Quantum bond vibrations in a C₁₄H₈ skeleton with one four-membered ring, two five-membered rings and one six-membered ring

In a Su–Schrieffer–Heeger model without Coulomb terms, 14 π electrons in all, each of spin ½, move on 14 carbon atoms, bonded along 1–2–3–4–5–6–7–8–9–1, 2–7, 3–14–13–12–4, 5–11–10–6. The one-electron matrix h has −t on each of the 17 bonds, and each t is the coordinate of its own untruncated oscillator, with the potential (t − 1)²/κ and the quantum ω. In units of an unstrained bond's hopping, κ = 0.6 and ω = 0.1. Enclose the ground energy E, counted from the free oscillators' zero-point energy.

Bounds are rounded outwards (lower ones down, upper ones up), and both terms of a bond's energy are rounded so as to lower it. The tables' gaps come from the printed numbers.

At t = 1, det(x + h) = (x − 1)(x⁶ − 2x⁵ − 6x⁴ + 9x³ + 10x² − 8x − 1)(x⁷ + 3x⁶ − 4x⁵ − 15x⁴ + x³ + 14x² − x − 1). The occupied Hückel levels are −2.581, −1.950, −1.949, −1.000, −0.902, −0.728, −0.323, which before rounding give −18.867. A Lewis structure that doubles 1–9, 2–3, 4–12, 5–11, 6–10, 7–8, 13–14, at t = 1.6, gives E ≤ −7·2.6 = −18.2.

At any geometry the electrons' energy is at least −tr|X|, with X = h − μ, and tr|X| ≤ tr(A + XA⁻¹X)/2 for every matrix A > 0. That is quadratic in the t's, so H lies above a set of softened harmonic oscillators. For μ = 0 and a diagonal A, each atom adds −A/2. A bond gains −ct², with c the mean of 1/A on its two atoms, and its ground energy is −c/(1 − κc) + (ω/2)(√(1 − κc) − 1).
A = 2.2, as in McClelland's bound, gives E ≥ −14·1.1 − 17(0.625 + 0.0074) = −26.1508. Better, take A = 2 on the eight atoms with two bonds and 2.4 on the six atoms with three bonds:
five bonds of type 2–2: c = 1/2, 1 − κc = 7/10, energy −0.7143 − 0.0082
six bonds of type 2–3: c = 11/24, 1 − κc = 29/40, energy −0.6322 − 0.0075
six bonds of type 3–3: c = 5/12, 1 − κc = 3/4, energy −0.5556 − 0.0067
So E ≥ −(8·2 + 6·2.4)/2 − 5·0.7225 − 6·0.6397 − 6·0.5623 = −26.0245.

From above, relaxing the bonds to t = 1 + κp, with p the bond order, moves the levels to −3.39, −2.65, −2.56, −1.40, −1.23, −1.00, −0.56, at an elastic cost of 3.381. From the unrounded levels, that determinant gives E ≤ −22.183, and mixing in states with one phonon and one electron–hole pair gives E ≤ −22.239 (20 ms). The unrounded levels' HOMO–LUMO gap goes from 0.435 to 0.772. The tables give upper minus lower bound relative to the upper bound's gain over Hückel, here 3.372. The choice A = |X|, with μ at the Fermi level, makes the inequality exact at one geometry. At the relaxed one its diagonal is 1.69, 2.03, 2.03, 2.07, 1.89, 1.89, 2.07, 1.70, 1.80, 1.61, 1.61, 1.70, 1.80, 1.69. The first two rows are worked above, and each later bound is a separate certificate with a full matrix A.
A | E ≥ | gap
a number | −26.1508 | 116%
by number of bonds | −26.0245 | 112%
|X| with every t ≈ 1.33 | no bound: the oscillators are unstable | undefined
|X| at the relaxed geometry | −22.481 | 7.2%
optimized (30 ms) | −22.464 | 6.7%

At the relaxed geometry the comparison potential touches the true one and is convex, so for classical nuclei that geometry is the global minimum (to 10⁻⁶ in energy). The optimized A leaves frequencies of 0.34 to 0.87 times ω. Against the determinant it loses 0.281, 4.3% of that in the potential's minimum and 95.7% in zero-point energy, while the phonon admixture gains 0.056. Uncertified:
bonds | Hückel p | relaxed t | mean t in the lower bound
1–2, 3–14 | 0.66 | 1.43 | 1.40
1–9, 13–14 | 0.58 | 1.31 | 1.33
2–3 | 0.45 | 1.24 | 1.26
2–7, 3–4 | 0.44 | 1.24 | 1.25
4–5, 6–7 | 0.63 | 1.42 | 1.40
4–12, 7–8 | 0.51 | 1.27 | 1.28
5–6 | 0.32 | 1.16 | 1.18
5–11, 6–10 | 0.48 | 1.26 | 1.25
8–9, 12–13 | 0.72 | 1.47 | 1.44
10–11 | 0.63 | 1.44 | 1.43

one change | range of relaxed t | E ≥, relaxed A | E ≥, optimized A | E ≤ | gap
ω = 0.03 | as above | −22.273 | −22.271 | −22.201 | 2.1%
ω = 0.3 | as above | −23.076 | −22.967 | −22.334 | 18%
ω = 0.5 | as above | −23.670 | −23.421 | −22.413 | 28%
ω = 1 | as above | −25.157 | −24.431 | −22.566 | 50%
κ = 0.1 | 1.03 to 1.07 | −19.471 | −19.470 | −19.424 | 8.3%
κ = 0.2 | 1.06 to 1.15 | −20.072 | −20.070 | −19.983 | 7.8%
κ = 0.3 | 1.09 to 1.22 | −20.673 | −20.668 | −20.543 | 7.5%
κ = 1.2 | 1.31 to 2.02 | unstable | −26.123 | −25.740 | 5.6%
κ = 1.5 | 1.38 to 2.32 | unstable | −28.007 | −27.558 | 5.2%